Finite-size gap criteria for a qutrit chain with a matrix-product ground state

On an infinite chain with the states |0⟩, |1⟩, |2⟩, Ω has amplitudes ⋯A(s₁)A(s₂)⋯, where
A(0) = [[1,−1], [1,−3]]
A(1) = [[1,1], [2,1]]
A(2) = [[2,−2], [1,−2]]
In H = Σhᵢ, each h projects 2 adjacent sites on the kernel of their density matrix in Ω. Bound the bulk gap Δ.

All bounds are rounded outwards (lower ones down, upper ones up). The percentage width comes from the printed bounds, as does the percentage after “at least”, which is rounded down.

The entries of A(s₁)A(s₂) give the 2-site states that occur in Ω:
(1,1): −|01⟩ + |02⟩ + 2|10⟩ + 3|11⟩ + 3|12⟩ − 2|21⟩ + 2|22⟩
(1,2): 2|00⟩ − 4|10⟩ + 2|11⟩ − 4|12⟩ + 4|20⟩
(2,1): −2|00⟩ − 5|01⟩ − |02⟩ + 3|10⟩ + 4|11⟩ + 5|12⟩ − |20⟩ − 3|21⟩
(2,2): 8|00⟩ − 2|01⟩ + 4|02⟩ − 5|10⟩ + 3|11⟩ − 6|12⟩ + 5|20⟩ − |21⟩ + 2|22⟩
They span 4 of 9 dimensions. Products of length 2 span all 2×2 matrices and 3 sites have exactly 4 zero-energy states. So on any longer stretch those differ only by their end indices, and Ω is the infinite chain's only one. The range of h is the orthogonal complement, spanned by these vectors:
|02⟩ + |12⟩ + |20⟩ + |21⟩ − |22⟩
|00⟩ + |01⟩ + |10⟩ + |11⟩ − 2|22⟩
|00⟩ − |02⟩ + |10⟩ + |11⟩ + 2|21⟩
|00⟩ + |01⟩ − 3|10⟩ + |11⟩ + 2|12⟩ − 2|20⟩ − |22⟩
2|00⟩ − 3|02⟩ + |10⟩ − 2|11⟩ + |12⟩ + 2|20⟩ − |21⟩ + |22⟩

H² is H plus anticommutators, and only those of overlapping terms can be negative. Projectors obey {h₁,h₂} ≥ −c(h₁ + h₂), where c² is the largest eigenvalue x < 1 of h₁h₂. Its distinct blocks with such an x above 0:
On the 27 states connected to |000⟩ h₁ and h₂ have ranks 15 and 15; x = 0.7566
So c ≤ 0.87: H² ≥ (1 − 2c)H has coefficient −0.74 and fails.

Finite-size criteria. Let εₘ be the least nonzero level of m consecutive terms. Here ε₅ ≥ 0.1137, so for weights wⱼ the translates of (Σwⱼhⱼ)² sum to at least ε₅(Σwⱼ)²H/5, by Cauchy–Schwarz. That sum counts the products of terms n apart with weight qₙ = Σwⱼwⱼ₊ₙ. Compared with q₁H², it lacks only products of commuting terms, which are ≥ 0, and h² = h bounds its excess.
Knabe's flat weights: w = (1, 1, 1, 1, 1), q = (5, 4, 3, 2, 1), so 4H² + H ≥ (5²/5)·0.1137H, which is empty unless ε₅ > 1/5.
Gosset and Mozgunov's j(m + 1 − j): w = (5, 8, 9, 8, 5), q = (259, 224, 154, 80, 25), so 224H² + 35H ≥ (35²/5)·0.1137H, which is empty unless ε₅ > 1/7.

The transfer map E(X) = ΣA(s)XA(s)ᵀ is [[6,−4,−4,6], [5,−6,−1,8], [5,−1,−6,8], [6,−3,−3,14]] on X₁₁,X₁₂,X₂₁,X₂₂. From (x + 5)(x + 2)(x − 2)(x − 13) = 0 its top eigenvalue is λ = 13, with left eigenvector L = [[2,−1], [−1,4]] and right R = [[28,43], [43,90]]. The next in modulus is −5, so the correlation length is 1.05.

One site has density matrix [[2132,−1435,1209], [−1435,1354,−911], [1209,−911,804]]/4290. A single mode Σₓe^(ikx)(Oₓ − ⟨O⟩)Ω is orthogonal to Ω, so Δ is at most its energy f/S, where f and S are the Fourier sums over all x of ⟨O₀†HOₓ⟩ and of the connected Cₓ = ⟨O₀†Oₓ⟩. Cₓ and S come from unrounded values:
O | ⟨O⟩ | C₀, C₁, C₂ | f | k | S | Δ ≤
|0⟩⟨0| | 82/165 | 0.250, 0.0429, −0.00686 | 0.22252 + 0.10867 cos k | π | 0.14800 | 0.770
|0⟩⟨1| | −287/858 | 0.204, −0.0373, 0.0227 | 0.1555 − 0.005864 cos k | π | 0.3498 | 0.462
|0⟩⟨2| | 31/110 | 0.108, 0.00401, 0.00108 | 0.09593 + 0.03081 cos k | π | 0.1013 | 0.643
|1⟩⟨0| | −287/858 | 0.385, −0.0373, 0.0227 | 0.2548 + 0.03564 cos k | π | 0.5311 | 0.413
|1⟩⟨1| | 0.316 | 0.216, 0.0475, −0.00829 | 0.15549 + 0.098794 cos k | π | 0.10181 | 0.557
|1⟩⟨2| | −0.212 | 0.142, −0.00319, 0.00263 | 0.1014 + 0.02842 cos k | π | 0.1571 | 0.465
|2⟩⟨0| | 31/110 | 0.418, 0.00401, 0.00108 | 0.527 + 0.00460 cos k | 0 | 0.428 | 1.25
|2⟩⟨1| | −0.212 | 0.271, −0.00319, 0.00263 | 0.363 + 0.0263 cos k | π | 0.285 | 1.19
|2⟩⟨2| | 134/715 | 0.152, −0.0115, 0.00165 | 0.207 − 0.00870 cos k | π | 0.179 | 1.21
Optimizing a plane wave of one tensor B that replaces the A's on 1, 2, 3, 4, 5 sites (8, 24, 72, 216, 648 parameters, 2 s) gives Δ ≤ 0.1269, 0.1215, 0.1211, 0.1211, 0.1211 at k = π.

The lower bounds from each length follow, but no length makes a finite-size criterion positive. A semidefinite program also finds a γ for which H² − γH splits into positive m-term pieces and positive distant products, so Δ ≥ γ.
m | largest matrix | εₘ ≥ | unknowns in the program | γ | seconds
2 | 27 | 0.1301 | 15 | fails (≈ −0.19) | 0.02
3 | 81 | 0.1203 | 276 | 0.1138 | 0.1
4 | 243 | 0.1157 | 3003 | 0.1200 | 9
5 | 729 | 0.1137 | – | not run | 0.4

So 0.1200 ≤ Δ ≤ 0.1211, a width of 0.91% of the upper bound. The level ε₅ ≤ 0.1138, with 1, 4, 11, 47, 37% of its energy on successive terms, lies at least 5.1% below Δ: the ends put it inside the bulk gap.

Multiplying A(2) by t and rebuilding h gives these brackets, from γ on 3 terms and B on 4 sites:
t | correlation length | Δ
1/3 | 0.834 | 0.0490 to 0.0499
1/2 | 0.868 | 0.0878 to 0.0896
1 | 1.05 | 0.113 to 0.122
2 | 1.72 | 0 to 0.0302
3 | 2.78 | 0 to 0.00574
So t = 1 has a larger gap than t = 1/3, despite its longer correlation length.